What an optimal T2′ certificate looks like

Example 1: the cation C₂H₆N⁺ (SMILES C1C[NH2+]1), in 6-31G

The cation C₂H₆N⁺ (SMILES C1C[NH2+]1, with its heavy atoms numbered from the left). Its nuclei are fixed at these points, in Å:
C1 −0.736 0 −0.462
C2 0.736 0 −0.462
N 0 0 0.802
H4 −1.273 −0.908 −0.704
H5 −1.273 0.908 −0.704
H6 1.273 0.908 −0.704
H7 1.273 −0.908 −0.704
H8 0 −0.847 1.373
H9 0 0.847 1.373
We keep 18 electrons in 36 localized RHF/6-31G orbitals, and freeze 6 core electrons. Filled in Hartree–Fock: 1 = σ(C1–C2), 2 = σ(C1–C2–N), 3 = sp(C1) − sp(C2) − px(N), 4 = σ(C1–H4), 5 = σ(C1–H5), 6 = σ(C2–H6), 7 = σ(C2–H7), 8 = σ(N–H8), 9 = σ(N–H9). Empty: 10 = σ*(C1–C2), 11 = σ*(C1–N), 12 = σ*(C1–H4), 13 = σ*(C1–H5), 14 = σ*(C2–N), 15 = σ*(C2–H6), 16 = σ*(C2–H7), 17 = σ*(N–H8), 18 = σ*(N–H9). Outer (empty, and beyond the valence shells): 19–22 = s, px, py, pz on C1; 23–26 = s, px, py, pz on C2; 27–30 = s, px, py, pz on N; 31 = s on H4; 32 = s on H5; 33 = s on H6; 34 = s on H7; 35 = s on H8; 36 = s on H9.

H is the Hamiltonian in these orbitals, defined by its integrals rounded to doubles, and E₀ is its lowest singlet energy, in this finite basis and not the continuum. Energies are in millihartree, measured from the Hartree–Fock energy, rounded to −133.34454 hartree. Hartree–Fock means the solution that our iterations reach, which need not be the lowest. Bounds are proved, rounding errors included, and other numbers are only computed. The bounds are rounded outwards, and the windows between them come from the printed numbers. A solve can stop short of its optimum, usually by under 0.1 millihartree, so two solves of the same program can differ slightly.

A lower bound L comes from a semidefinite program that writes H − L as a sum of squares, plus terms that vanish at this electron number and spin. The P, Q and G conditions supply the squares O†O in which O is a sum of terms a_p a_q (P), of terms a†_p a†_q (Q), or of terms a†_p a_q and a constant (G). The T2′ condition supplies (C + u)†(C + u) + (C + v)(C + v)†, whose three-body parts cancel. Here C is a sum of cubic terms a†_p a_q a_r, and u and v are sums of single annihilators. We use the doublet part of T2′, in which C has spin ½ and is a sum of terms E_pq a_r, where E_pq = a†_p↑ a_q↑ + a†_p↓ a_q↓. The dual program minimizes the energy over one- and two-electron density matrices that give the vanishing terms a zero mean and no allowed square a negative one. No real state need have these relaxed density matrices. A square's mean is a quadratic form in its coefficients, so each condition says that this form's matrix has no negative eigenvalue. To write it, we normal-order the terms with respect to Hartree–Fock, and count distinct products of spin-orbital operators as orthonormal.

An upper bound comes from a trial state, for which we try two or more choices of orbitals and starting point, suggested by a rough solve with T2′, and keep the most promising. Apart from the bound, we compute the state's second-order perturbation correction, from a random sample of its terms if there are too many to sum. After the rough solve, each solve starts near the trial state's density matrices or from an earlier solution, so a relaxed value that hardly affects the lower bound can stay too close to the trial state's.

A selected-CI trial state of about 1 million determinants in localized orbitals gives E₀ ≤ −317.0, and second-order perturbation theory would lower its energy by 6.7. P, Q and G give E₀ ≥ −426.7, so the window between the bounds is 109.7 wide. Adding T2′ gives E₀ ≥ −326.8, a window of 9.8.

Where the energy is. The pair energy of two occupied orbitals is the mean of the terms of H that move an electron from each into the empty orbitals.
pair (a selection) | in the trial state | relaxed, with P, Q and G | relaxed, with T2′ too
1,1: σ(C1–C2), σ(C1–C2) | −16.7 | −22.6 | −17.2
1,2: σ(C1–C2), σ(C1–C2–N) | −7.7 | −12.2 | −8.1
2,2: σ(C1–C2–N), σ(C1–C2–N) | −12.0 | −18.3 | −12.4
2,3: σ(C1–C2–N), [sp(C1) − sp(C2) − px(N)] | −19.3 | −23.5 | −20.0
2,9: σ(C1–C2–N), σ(N–H9) | −7.9 | −10.3 | −8.4
3,3 | −14.0 | −18.6 | −14.5
3,8: [sp(C1) − sp(C2) − px(N)], σ(N–H8) | −11.7 | −16.1 | −12.4
8,8: σ(N–H8), σ(N–H8) | −18.2 | −24.4 | −18.7
8,9: σ(N–H8), σ(N–H9) | −8.5 | −11.0 | −9.0

Where the slack is. The certificate isn't unique, since a conserved quantity such as N̂ times an annihilator can be moved between C and u and v. We move all of those out of C, which makes its coefficients traceless. A block's weight is the sum of its squared coefficients, its rank counts its orthogonal squares that weigh over 1 millihartree, and its slack is the mean of its squares in the trial state. The slacks add up to the window, apart from rounding. A spin multiplet of squares counts once in the rank, and in full in the weight. With T2′, the ranks can depend on how many squares our solver starts with, and need not be what the optimum requires. With P, Q and G alone:
block | rank | weight | slack
singlet P | 368 | 24000 | 10.66
triplet P | 286 | 48000 | 12.70
singlet Q | 24 | 2100 | 6.29
triplet Q | 1 | 110 | 0.43
singlet G | 252 | 43000 | 61.34
triplet G | 144 | 20000 | 18.21
With T2′:
block | rank | weight | slack
singlet P | 150 | 12000 | 0.18
triplet P | 127 | 11000 | 0.02
singlet Q | 3 | 210 | 0.05
triplet Q | 0 | under 1 | 0.00
singlet G | 19 | 2900 | 1.11
triplet G | 13 | 170 | 0.00
T2′ | 38 | 53000 | 8.33

Dressed annihilators. The Hartree–Fock state is annihilated by a_s if s is empty and by a†_s if s is filled. So call a_s the leading term of s, in u if s is empty and in v if it is filled. Let Z be the Gram matrix of the T2′ squares' coefficients, shared equally between the two spins, and let W be its block on the leading terms. Column s of Z W⁻¹ defines a square τ_s with the coefficient 1 on the leading term of s and 0 on the other leading terms. With no repulsion, W could be f − μ on the empty orbitals and μ − f on the filled ones, for the Fock matrix f and a Fermi level μ. The table compares them, for the valence orbitals and one outer orbital of each type. It then gives, in thousandths, the trial state's mean of the leading term's square alone (n_s or 1 − n_s, for one spin), its mean of τ_s, and the mean of τ_s at the relaxed density matrices of P, Q and G, where a negative value is a violation. We start the solver with each W_ss near |f_ss − μ|. We stop it once the bound has settled, so a W_ss that hardly affects the bound can still be well off its optimal value.
orbital (a selection) | f_ss | W_ss | leading term alone | τ_s | τ_s, relaxed
1 σ(C1–C2) | −930 | 394 | 18.3 | 0.66 | −5.6
2 σ(C1–C2–N) | −1259 | 695 | 15.6 | 0.52 | −9.6
3 sp(C1) − sp(C2) − px(N) | −847 | 323 | 20.4 | 0.71 | −8.4
4 σ(C1–H4) | −925 | 408 | 13.2 | 0.51 | −5.4
5 σ(C1–H5) | −925 | 408 | 13.2 | 0.51 | −5.4
6 σ(C2–H6) | −925 | 408 | 13.2 | 0.51 | −5.5
7 σ(C2–H7) | −925 | 408 | 13.2 | 0.51 | −5.5
8 σ(N–H8) | −1120 | 588 | 12.8 | 0.40 | −6.4
9 σ(N–H9) | −1120 | 588 | 12.8 | 0.40 | −6.4
10 σ*(C1–C2) | 306 | 384 | 16.0 | 0.45 | −9.3
11 σ*(C1–N) | 255 | 311 | 15.7 | 0.51 | −9.1
12 σ*(C1–H4) | 418 | 502 | 9.9 | 0.23 | −3.3
13 σ*(C1–H5) | 418 | 502 | 9.9 | 0.23 | −3.3
14 σ*(C2–N) | 255 | 311 | 15.7 | 0.51 | −9.1
15 σ*(C2–H6) | 418 | 502 | 9.9 | 0.23 | −3.3
16 σ*(C2–H7) | 418 | 502 | 9.9 | 0.23 | −3.3
17 σ*(N–H8) | 310 | 387 | 10.4 | 0.25 | −2.6
18 σ*(N–H9) | 310 | 387 | 10.4 | 0.25 | −2.6
19 outer s(C1) | 1071 | 1163 | 0.9 | 0.08 | −0.4
20 outer px(C1) | 501 | 629 | 1.7 | 0.13 | −0.6
27 outer s(N) | 1409 | 1455 | 1.0 | 0.07 | −0.3
28 outer px(N) | 724 | 802 | 3.4 | 0.13 | −0.7
31 outer s(H4) | 674 | 764 | 1.0 | 0.05 | −0.1

Off the diagonal:
orbitals (a selection) | f_st | W_st
1,2 (occupied) | −257 | 225
2,9 (occupied) | −167 | 145
8,9 (occupied) | −152 | 139
4,5 (occupied) | −102 | 94
15,33 (empty) | 390 | 322
17,35 (empty) | 369 | 303
14,26 (empty) | −165 | −116
19,23 (empty) | −163 | −154

Double excitations. If the state has the amplitude t on the excitation i↑ j↓ → a↑ b↓, then to first order τ_a needs the term −t E_bj a_i and τ_i the term t E_jb a_a, in order to vanish on it. First-order perturbation theory with the diagonal of f gives t = −(ai|bj)/Δ, where Δ = f_aa + f_bb − f_ii − f_jj. The trial state's counterpart is ⟨a†_a↑ a†_b↓ a_j↓ a_i↑⟩.
i,j → a,b (a selection) | (ai|bj) | Δ | first-order t | trial state | coefficient in τ_a | in τ_i
1,1 → 10,10: σ(C1–C2), σ(C1–C2) → σ*(C1–C2), σ*(C1–C2) | 154 | 2472 | −0.062 | −0.083 | 0.083 | −0.076
1,2 → 10,10: σ(C1–C2), σ(C1–C2–N) → σ*(C1–C2), σ*(C1–C2) | 0 | 2801 | 0.000 | 0.011 | −0.014 | 0.008
1,2 → 10,11: σ(C1–C2), σ(C1–C2–N) → σ*(C1–C2), σ*(C1–N) | 44 | 2750 | −0.016 | −0.019 | 0.021 | −0.019
1,3 → 10,11: σ(C1–C2), [sp(C1) − sp(C2) − px(N)] → σ*(C1–C2), σ*(C1–N) | 30 | 2338 | −0.013 | −0.017 | 0.017 | −0.015
1,6 → 10,15: σ(C1–C2), σ(C2–H6) → σ*(C1–C2), σ*(C2–H6) | −41 | 2579 | 0.016 | 0.017 | −0.018 | 0.016
2,2 → 11,14: σ(C1–C2–N), σ(C1–C2–N) → σ*(C1–N), σ*(C2–N) | 41 | 3028 | −0.014 | −0.017 | 0.016 | −0.015
2,2 → 14,14: σ(C1–C2–N), σ(C1–C2–N) → σ*(C2–N), σ*(C2–N) | 98 | 3028 | −0.032 | −0.039 | 0.039 | −0.038
2,3 → 14,14: σ(C1–C2–N), [sp(C1) − sp(C2) − px(N)] → σ*(C2–N), σ*(C2–N) | −70 | 2616 | 0.027 | 0.035 | −0.034 | 0.031
2,9 → 11,18: σ(C1–C2–N), σ(N–H9) → σ*(C1–N), σ*(N–H9) | −42 | 2944 | 0.014 | 0.014 | −0.014 | 0.013
3,3 → 11,14: [sp(C1) − sp(C2) − px(N)], [sp(C1) − sp(C2) − px(N)] → σ*(C1–N), σ*(C2–N) | −40 | 2204 | 0.018 | 0.023 | −0.023 | 0.023
3,3 → 14,14: [sp(C1) − sp(C2) − px(N)], [sp(C1) − sp(C2) − px(N)] → σ*(C2–N), σ*(C2–N) | 79 | 2204 | −0.036 | −0.046 | 0.048 | −0.046
3,3 → 28,28: [sp(C1) − sp(C2) − px(N)], [sp(C1) − sp(C2) − px(N)] → outer px(N), outer px(N) | 74 | 3142 | −0.024 | −0.022 | 0.025 | −0.016
3,7 → 14,16: [sp(C1) − sp(C2) − px(N)], σ(C2–H7) → σ*(C2–N), σ*(C2–H7) | −26 | 2445 | 0.011 | 0.011 | −0.012 | 0.012
3,8 → 11,17: [sp(C1) − sp(C2) − px(N)], σ(N–H8) → σ*(C1–N), σ*(N–H8) | −37 | 2532 | 0.015 | 0.015 | −0.015 | 0.015
4,1 → 10,12: σ(C1–H4), σ(C1–C2) → σ*(C1–C2), σ*(C1–H4) | 15 | 2579 | −0.006 | −0.012 | 0.012 | −0.009
4,4 → 11,11: σ(C1–H4), σ(C1–H4) → σ*(C1–N), σ*(C1–N) | 30 | 2360 | −0.013 | −0.014 | 0.015 | −0.018
6,7 → 15,16: σ(C2–H6), σ(C2–H7) → σ*(C2–H6), σ*(C2–H7) | 42 | 2686 | −0.016 | −0.017 | 0.017 | −0.011
7,7 → 16,16: σ(C2–H7), σ(C2–H7) → σ*(C2–H7), σ*(C2–H7) | 158 | 2686 | −0.059 | −0.079 | 0.074 | −0.062
7,7 → 34,34: σ(C2–H7), σ(C2–H7) → outer s(H7), outer s(H7) | 68 | 3198 | −0.021 | −0.022 | 0.019 | −0.016
8,3 → 17,28: σ(N–H8), [sp(C1) − sp(C2) − px(N)] → σ*(N–H8), outer px(N) | 61 | 3001 | −0.020 | −0.019 | 0.020 | −0.016
8,8 → 17,17: σ(N–H8), σ(N–H8) → σ*(N–H8), σ*(N–H8) | 168 | 2860 | −0.059 | −0.076 | 0.068 | −0.063
8,9 → 17,18: σ(N–H8), σ(N–H9) → σ*(N–H8), σ*(N–H9) | 57 | 2860 | −0.020 | −0.019 | 0.019 | −0.015
9,9 → 18,36: σ(N–H9), σ(N–H9) → σ*(N–H9), outer s(H9) | 54 | 3220 | −0.017 | −0.012 | 0.009 | −0.007
9,9 → 36,36: σ(N–H9), σ(N–H9) → outer s(H9), outer s(H9) | 64 | 3580 | −0.018 | −0.017 | 0.015 | −0.014

Other terms. These are the largest coefficients of E_pq a_r in some of the τ_s. Before each we give the integral (sr|pq), to which its product with a†_s contributes.

τ_5, led by σ(C1–H5):
p,q,r | (sr|pq) | coefficient
32,32,5: outer s(H5), outer s(H5), σ(C1–H5) | 483 | −0.21
32,13,32: outer s(H5), σ*(C1–H5), outer s(H5) | −70 | 0.21
13,13,5: σ*(C1–H5), σ*(C1–H5), σ(C1–H5) | 647 | −0.20
32,32,13: outer s(H5), outer s(H5), σ*(C1–H5) | −109 | 0.18
32,13,13: outer s(H5), σ*(C1–H5), σ*(C1–H5) | −30 | 0.17
5,5,5: σ(C1–H5), σ(C1–H5), σ(C1–H5) | 703 | −0.13
13,32,5: σ*(C1–H5), outer s(H5), σ(C1–H5) | 130 | −0.08
13,5,13: σ*(C1–H5), σ(C1–H5), σ*(C1–H5) | 158 | −0.08

τ_10, led by σ*(C1–C2):
p,q,r | (sr|pq) | coefficient
6,6,1: σ(C2–H6), σ(C2–H6), σ(C1–C2) | −107 | −0.10
7,7,1: σ(C2–H7), σ(C2–H7), σ(C1–C2) | −107 | −0.10
4,4,1: σ(C1–H4), σ(C1–H4), σ(C1–C2) | 107 | 0.10
5,5,1: σ(C1–H5), σ(C1–H5), σ(C1–C2) | 107 | 0.10
15,15,1: σ*(C2–H6), σ*(C2–H6), σ(C1–C2) | −104 | −0.09
12,12,1: σ*(C1–H4), σ*(C1–H4), σ(C1–C2) | 104 | 0.09
16,16,1: σ*(C2–H7), σ*(C2–H7), σ(C1–C2) | −104 | −0.09
13,13,1: σ*(C1–H5), σ*(C1–H5), σ(C1–C2) | 104 | 0.09

How the squares rebuild H. The term a†_s↑ a†_p↓ a_q↓ a_r↑ has the coefficient (sr|pq) in H. The T2′ squares supply it through products of a cubic term with a single operator from u or v, which can carry any of the four indices, and through products of two cubic terms. Up to rounding, the parts in each row add up to the integral.
integral (a selection) | value | single s | single r | single p | single q | two cubic terms | P | Q and G
(1,10|2,3) | 53 | 12 | 14 | 4 | 2 | 13 | 0 | 8
(2,3|2,3) | 97 | 19 | 12 | 19 | 12 | 17 | 0 | 17
(7,16|7,16) | 158 | 25 | 41 | 25 | 41 | −4 | 17 | 14
(7,34|16,34) | −70 | −12 | −19 | 1 | −22 | 1 | −18 | −1
(8,17|8,17) | 168 | 36 | 32 | 36 | 32 | −5 | 16 | 21
(8,35|17,35) | −68 | −15 | −17 | 1 | −21 | 1 | −17 | 0
(12,31|12,31) | 86 | −5 | −23 | −5 | −23 | −2 | 143 | 0
(18,36|18,36) | 97 | −5 | −17 | −5 | −17 | −3 | 142 | 1

Example 2: azetidine with its N–H9 bond stretched to 1.60 Å, in 6-31G

The definitions and methods carry over from above, with every symbol now referring to this example.

Azetidine (C₃H₇N, SMILES C1CNC1, with its heavy atoms numbered from the left), with its N–H9 bond stretched from 1.01 to 1.60 Å. Its nuclei are fixed at these points, in Å:
C1 −0.049 1.089 0
C2 0.048 −0.025 1.051
N −0.2 −1.016 0
C4 0.048 −0.025 −1.051
H5 0.755 1.821 0
H6 −1.008 1.598 0
H7 −0.72 −0.036 1.827
H8 1.035 −0.086 1.524
H9 0.746 −2.306 0
H10 1.035 −0.086 −1.524
H11 −0.72 −0.036 −1.827
We keep 24 electrons in 46 localized RHF/6-31G orbitals, and freeze 8 core electrons. Filled in Hartree–Fock: 1 = σ(C1–C2), 2 = σ(C1–C4), 3 = σ(C1–H5), 4 = σ(C1–H6), 5 = σ(C2–N), 6 = σ(C2–H7), 7 = σ(C2–H8), 8 = sp(N), 9 = σ(N–C4), 10 = σ(N–H9), 11 = σ(C4–H10), 12 = σ(C4–H11). Empty: 13 = σ*(C1–C2), 14 = σ*(C1–C4), 15 = σ*(C1–H5), 16 = σ*(C1–H6), 17 = σ*(C2–N), 18 = σ*(C2–H7), 19 = σ*(C2–H8), 20 = σ*(N–C4), 21 = σ*(N–H9), 22 = σ*(C4–H10), 23 = σ*(C4–H11). Outer (empty, and beyond the valence shells): 24–27 = s, px, py, pz on C1; 28–31 = s, px, py, pz on C2; 32–35 = s, px, py, pz on N; 36–39 = s, px, py, pz on C4; 40 = s on H5; 41 = s on H6; 42 = s on H7; 43 = s on H8; 44 = s on H9; 45 = s on H10; 46 = s on H11.

Energies are in millihartree, measured from the Hartree–Fock energy, rounded to −171.88358 hartree.

A selected-CI trial state of about 1.6 million determinants in localized orbitals gives E₀ ≤ −440.1, and second-order perturbation theory would lower its energy by 18.8. P, Q and G give E₀ ≥ −624.5, so the window between the bounds is 184.4 wide. Adding T2′ gives E₀ ≥ −463.5, a window of 23.4.

Where the energy is.
pair (a selection) | in the trial state | relaxed, with P, Q and G | relaxed, with T2′ too
3,3: σ(C1–H5), σ(C1–H5) | −18.1 | −24.9 | −18.9
4,4: σ(C1–H6), σ(C1–H6) | −18.1 | −24.8 | −18.8
5,5: σ(C2–N), σ(C2–N) | −16.7 | −24.0 | −17.3
10,10: σ(N–H9), σ(N–H9) | −39.9 | −44.2 | −40.8
11,11: σ(C4–H10), σ(C4–H10) | −18.3 | −25.3 | −19.1
12,12: σ(C4–H11), σ(C4–H11) | −18.3 | −25.2 | −19.1

Where the slack is. With P, Q and G alone:
block | rank | weight | slack
singlet P | 564 | 28000 | 16.59
triplet P | 427 | 51000 | 15.18
singlet Q | 39 | 2800 | 12.10
triplet Q | 3 | 360 | 1.25
singlet G | 415 | 54000 | 108.63
triplet G | 231 | 25000 | 30.51
With T2′:
block | rank | weight | slack
singlet P | 175 | 12000 | 0.41
triplet P | 141 | 8900 | 0.02
singlet Q | 4 | 360 | 0.13
triplet Q | 0 | under 1 | 0.00
singlet G | 27 | 3800 | 2.97
triplet G | 14 | 210 | 0.00
T2′ | 49 | 68000 | 19.80

Dressed annihilators.
orbital (a selection) | f_ss | W_ss | leading term alone | τ_s | τ_s, relaxed
1 σ(C1–C2) | −700 | 412 | 16.5 | 1.22 | −14.2
2 σ(C1–C4) | −700 | 412 | 16.5 | 1.22 | −14.2
3 σ(C1–H5) | −669 | 407 | 13.4 | 0.85 | −8.3
4 σ(C1–H6) | −666 | 403 | 13.3 | 0.83 | −8.4
5 σ(C2–N) | −810 | 500 | 17.1 | 1.12 | −11.8
6 σ(C2–H7) | −668 | 403 | 13.5 | 0.87 | −7.8
7 σ(C2–H8) | −672 | 407 | 13.8 | 0.91 | −8.1
8 sp(N) | −513 | 197 | 13.1 | 1.97 | 16.4
9 σ(N–C4) | −810 | 500 | 17.1 | 1.12 | −11.8
10 σ(N–H9) | −484 | 259 | 57.9 | 1.61 | −10.8
11 σ(C4–H10) | −672 | 407 | 13.8 | 0.90 | −8.1
12 σ(C4–H11) | −668 | 403 | 13.5 | 0.87 | −7.8
13 σ*(C1–C2) | 579 | 408 | 13.8 | 0.83 | −8.2
14 σ*(C1–C4) | 579 | 408 | 13.8 | 0.83 | −8.2
15 σ*(C1–H5) | 651 | 493 | 10.4 | 0.52 | −3.5
16 σ*(C1–H6) | 652 | 494 | 10.4 | 0.48 | −3.4
17 σ*(C2–N) | 571 | 388 | 16.2 | 1.01 | −11.3
18 σ*(C2–H7) | 648 | 493 | 10.7 | 0.53 | −4.5
19 σ*(C2–H8) | 635 | 480 | 11.1 | 0.59 | −4.2
20 σ*(N–C4) | 571 | 388 | 16.2 | 1.01 | −11.3
21 σ*(N–H9) | 232 | 98 | 57.9 | 3.14 | −8.1
22 σ*(C4–H10) | 635 | 480 | 11.1 | 0.59 | −4.2
23 σ*(C4–H11) | 648 | 493 | 10.7 | 0.53 | −4.5
24 outer s(C1) | 1547 | 1373 | 0.6 | 0.10 | −0.3
25 outer px(C1) | 1074 | 936 | 1.6 | 0.22 | −1.2
32 outer s(N) | 1727 | 1505 | 2.4 | 0.19 | −0.8
33 outer px(N) | 1172 | 966 | 4.9 | 0.31 | −1.5
40 outer s(H5) | 875 | 736 | 1.2 | 0.12 | 0.1

Off the diagonal:
orbitals (a selection) | f_st | W_st
5,9 (occupied) | −203 | 171
1,2 (occupied) | −143 | 123
8,9 (occupied) | −142 | 124
2,9 (occupied) | −124 | 104
16,41 (empty) | 408 | 346
15,40 (empty) | 406 | 343
23,46 (empty) | 404 | 342
19,43 (empty) | 400 | 340

Double excitations.
i,j → a,b (a selection) | (ai|bj) | Δ | first-order t | trial state | coefficient in τ_a | in τ_i
1,1 → 13,13: σ(C1–C2), σ(C1–C2) → σ*(C1–C2), σ*(C1–C2) | 153 | 2558 | −0.060 | −0.078 | 0.079 | −0.068
1,2 → 13,14: σ(C1–C2), σ(C1–C4) → σ*(C1–C2), σ*(C1–C4) | 46 | 2558 | −0.018 | −0.021 | 0.023 | −0.020
1,5 → 13,17: σ(C1–C2), σ(C2–N) → σ*(C1–C2), σ*(C2–N) | −43 | 2660 | 0.016 | 0.019 | −0.021 | 0.018
1,7 → 13,19: σ(C1–C2), σ(C2–H8) → σ*(C1–C2), σ*(C2–H8) | −43 | 2586 | 0.017 | 0.018 | −0.020 | 0.016
3,3 → 40,40: σ(C1–H5), σ(C1–H5) → outer s(H5), outer s(H5) | 75 | 3088 | −0.024 | −0.026 | 0.024 | −0.020
4,4 → 16,16: σ(C1–H6), σ(C1–H6) → σ*(C1–H6), σ*(C1–H6) | 159 | 2636 | −0.060 | −0.081 | 0.076 | −0.065
4,4 → 41,41: σ(C1–H6), σ(C1–H6) → outer s(H6), outer s(H6) | 74 | 3110 | −0.024 | −0.025 | 0.024 | −0.020
5,9 → 17,20: σ(C2–N), σ(N–C4) → σ*(C2–N), σ*(N–C4) | −62 | 2762 | 0.022 | 0.023 | −0.024 | 0.023
7,7 → 43,43: σ(C2–H8), σ(C2–H8) → outer s(H8), outer s(H8) | 75 | 3106 | −0.024 | −0.026 | 0.025 | −0.020
8,8 → 21,21: sp(N), sp(N) → σ*(N–H9), σ*(N–H9) | 36 | 1490 | −0.024 | −0.027 | 0.037 | −0.050
8,8 → 32,33: sp(N), sp(N) → outer s(N), outer px(N) | −57 | 3925 | 0.015 | 0.019 | −0.020 | 0.003
8,8 → 33,33: sp(N), sp(N) → outer px(N), outer px(N) | 78 | 3370 | −0.023 | −0.029 | 0.030 | −0.012
8,10 → 21,21: sp(N), σ(N–H9) → σ*(N–H9), σ*(N–H9) | 1 | 1461 | −0.001 | 0.024 | −0.037 | 0.027
9,9 → 20,20: σ(N–C4), σ(N–C4) → σ*(N–C4), σ*(N–C4) | 170 | 2762 | −0.062 | −0.079 | 0.076 | −0.074
10,10 → 21,21: σ(N–H9), σ(N–H9) → σ*(N–H9), σ*(N–H9) | 180 | 1432 | −0.126 | −0.207 | 0.202 | −0.194
11,11 → 22,22: σ(C4–H10), σ(C4–H10) → σ*(C4–H10), σ*(C4–H10) | 158 | 2614 | −0.060 | −0.082 | 0.076 | −0.067

Other terms.

τ_2, led by σ(C1–C4):
p,q,r | (sr|pq) | coefficient
14,14,2: σ*(C1–C4), σ*(C1–C4), σ(C1–C4) | 614 | −0.12
2,2,2: σ(C1–C4), σ(C1–C4), σ(C1–C4) | 673 | −0.10
15,15,14: σ*(C1–H5), σ*(C1–H5), σ*(C1–C4) | 107 | −0.09
16,16,14: σ*(C1–H6), σ*(C1–H6), σ*(C1–C4) | 105 | −0.09
23,23,14: σ*(C4–H11), σ*(C4–H11), σ*(C1–C4) | −107 | 0.09
22,22,14: σ*(C4–H10), σ*(C4–H10), σ*(C1–C4) | −106 | 0.09
27,27,14: outer pz(C1), outer pz(C1), σ*(C1–C4) | 81 | −0.08
38,38,14: outer py(C4), outer py(C4), σ*(C1–C4) | −80 | 0.08

τ_4, led by σ(C1–H6):
p,q,r | (sr|pq) | coefficient
41,41,4: outer s(H6), outer s(H6), σ(C1–H6) | 493 | −0.23
16,16,4: σ*(C1–H6), σ*(C1–H6), σ(C1–H6) | 638 | −0.20
41,16,41: outer s(H6), σ*(C1–H6), outer s(H6) | −73 | 0.18
41,41,16: outer s(H6), outer s(H6), σ*(C1–H6) | −113 | 0.17
4,4,4: σ(C1–H6), σ(C1–H6), σ(C1–H6) | 686 | −0.15
41,16,16: outer s(H6), σ*(C1–H6), σ*(C1–H6) | −31 | 0.13
16,41,4: σ*(C1–H6), outer s(H6), σ(C1–H6) | 126 | −0.08
16,4,16: σ*(C1–H6), σ(C1–H6), σ*(C1–H6) | 159 | −0.08

τ_20, led by σ*(N–C4):
p,q,r | (sr|pq) | coefficient
8,8,9: sp(N), sp(N), σ(N–C4) | 144 | 0.09
20,9,9: σ*(N–C4), σ(N–C4), σ(N–C4) | 170 | 0.08
11,11,9: σ(C4–H10), σ(C4–H10), σ(N–C4) | −94 | −0.08
12,12,9: σ(C4–H11), σ(C4–H11), σ(N–C4) | −93 | −0.07
9,9,20: σ(N–C4), σ(N–C4), σ*(N–C4) | 656 | 0.07
21,21,9: σ*(N–H9), σ*(N–H9), σ(N–C4) | 110 | 0.07
22,22,9: σ*(C4–H10), σ*(C4–H10), σ(N–C4) | −96 | −0.07
23,23,9: σ*(C4–H11), σ*(C4–H11), σ(N–C4) | −96 | −0.07

How the squares rebuild H.
integral (a selection) | value | single s | single r | single p | single q | two cubic terms | P | Q and G
(5,17|5,17) | 170 | 34 | 32 | 34 | 32 | 4 | 3 | 31
(8,10|8,10) | 31 | 6 | −4 | 6 | −4 | −3 | 1 | 29
(9,10|9,10) | 25 | 6 | −1 | 6 | −1 | 0 | 0 | 14
(10,21|10,21) | 180 | 47 | 19 | 47 | 19 | 14 | 10 | 24
(10,21|34,21) | 76 | 15 | 2 | 22 | −1 | 17 | 3 | 19
(10,44|21,44) | −74 | −5 | −26 | 0 | −25 | −2 | −16 | −1
(16,41|16,41) | 82 | −4 | −11 | −4 | −11 | −5 | 117 | 1
(21,44|21,44) | 96 | 0 | 29 | 0 | 29 | −4 | 42 | 0